Rydberg blockade on a king's graph with vacancies (27 atoms), at detuning Δ = 0.5

27 atoms sit on a square grid of spacing 1 (dots are empty):
  1  2  3  4  5  6
  .  7  .  8  .  9
 10 11 12 13 14  .
 15 16 17 18  . 19
  . 20 21 22  .  .
 23 24  . 25 26 27
A radius of 1.6 blockades 58 pairs. No such pair may be doubly excited. In units of half the Rabi frequency, H = −Σ σˣᵢ − Δk on the allowed configurations, where k counts excited atoms and Δ = 0.5. Bound the lowest energy E₀.

Bounds, including those on Hψ/ψ, ⟨k⟩ and the cliques' levels, are rounded outwards (lower ones down, upper ones up). Widths come from the printed bounds.

Keeping the blockade only inside the cliques {1,2,7}, {3,4,8}, {5,6,9}, {10,11,15,16}, {12,13,17,18}, {14,19}, {20,23,24}, {21,22,25}, {26,27} enlarges the space, which can only lower the energy. Each clique is then a superatom whose drive grows as √size, with lowest level −(0.5 + √(0.25 + 4×4))/2 > −2.266, −(0.5 + √(0.25 + 4×3))/2 = −2 and −(0.5 + √(0.25 + 4×2))/2 > −1.687, so E₀ ≥ −2×2.266 − 5×2 − 2×1.687 = −17.906.

Off-diagonal elements are ≤ 0, so E₀ ≥ min Hψ/ψ for any ψ > 0 (Barta). The N(k) configurations with k excitations leave at most F(k) atoms free to be excited. Take ψ = 0.66ᵏ. Then Hψ/ψ (last column) is lowest for an excited set that leaves the most free:
k | N | such a set | its free atoms | F | −k/0.66 − 0.5k − 0.66F ≥
0 | 1 | {} | {1…27} | 27 | −17.82
1 | 27 | {19} | {1…13,15,16,17,18,20…27} | 25 | −18.52
2 | 293 | {19,27} | {1…13,15,16,17,18,20…25} | 23 | −19.22
3 | 1681 | {1,19,27} | {3,4,5,6,8…13,15,16,17,18,20…25} | 20 | −19.25
4 | 5622 | {1,3,19,27} | {5,6,9…13,15,16,17,18,20…25} | 17 | −19.29
5 | 11,361 | {1,3,5,19,27} | {10,11,12,13,15,16,17,18,20…25} | 14 | −19.32
6 | 13,858 | {1,3,5,19,23,27} | {10,11,12,13,15,16,17,18,21,22,25} | 11 | −19.36
7 | 9832 | {1,3,5,19,23,25,27} | {10,11,12,13,15,16,17,18} | 8 | −19.39
8 | 3681 | {1,3,5,10,19,23,25,27} | {12,13,17,18} | 4 | −18.77
9 | 552 | {1,3,5,10,12,14,20,22,27} | {} | 0 | −18.14
So this ψ gives E₀ ≥ −19.39. From above, ψ = 0.7ᵏ weights the rows by N×0.49ᵏ ≈ 1, 13.2, 70.3, 198, 324, 321, 192, 66.7, 12.2, 0.899. The unrounded weights give ⟨k⟩ ≥ 4.480, so E₀ ≤ −(0.5 + 2/0.7)⟨k⟩ ≤ −15.04.

Now let ψ be any function of k. Barta gives E₀ ≥ −19.27 if every ratio r(k) = ψ(k+1)/ψ(k) has F(k)r(k) ≤ 19.27 − 0.5k − k/r(k−1). Rounding each down:
  r(0) = 19.27/27 → 0.7137
  r(1) = (19.27 − 0.5 − 1/0.7137)/25 → 0.6947
  r(2) = (19.27 − 1 − 2/0.6947)/23 → 0.6691
  r(3) = (19.27 − 1.5 − 3/0.6691)/20 → 0.6643
  r(4) = (19.27 − 2 − 4/0.6643)/17 → 0.6616
  r(5) = (19.27 − 2.5 − 5/0.6616)/14 → 0.658
  r(6) = (19.27 − 3 − 6/0.658)/11 → 0.6501
  r(7) = (19.27 − 3.5 − 7/0.6501)/8 → 0.6253
  r(8) = (19.27 − 4 − 8/0.6253)/4 → 0.619
and finally 19.27 − 4.5 − 9/0.619 ≈ 0.23 ≥ 0. This is a tridiagonal eigenproblem with squared off-diagonals (k+1)F(k) = 27, 50, 69, 80, 85, 84, 77, 64, 36. Rayleigh's upper bound replaces F(k) by its mean (k+1)N(k+1)/N(k), giving 27, 2²×293/27 ≈ 43.4, 3²×1681/293 ≈ 51.6, 4²×5622/1681 ≈ 53.5, 5²×11361/5622 ≈ 50.5, 6²×13858/11361 ≈ 43.9, 7²×9832/13858 ≈ 34.8, 8²×3681/9832 ≈ 24.0, 9²×552/3681 ≈ 12.1.

Barta's and Rayleigh's bounds, each optimized separately, with parameters counted after symmetry and widths relative to the 11.2425 that driving provably gains below −4.5:
  ψ(k), from the two tridiagonal eigenvalues (9 parameters): [−19.2670, −15.0737], 37%
  a factor per excited atom (27 parameters, 0.8 s): [−17.8529, −15.6760], 19%
  × a function of k (35 parameters, 1 s): [−17.3988, −15.6809], 15%
  × a factor per free atom (57 parameters, 7 s): [−16.1490, −15.7371], 3.7%
  eigenvector (all 46,908 configurations, 0.1 s): [−15.7426, −15.7425]

Elsewhere ψ(k) gives [−6.04, −5.39] at Δ = −4, [−16.72, −13.06] at Δ = 0, [−28.54, −23.55] at Δ = 2 and [−181.79, −180.60] at Δ = 20. For large Δ the ends approach −9Δ − 36/Δ and −9Δ − 12.1/Δ.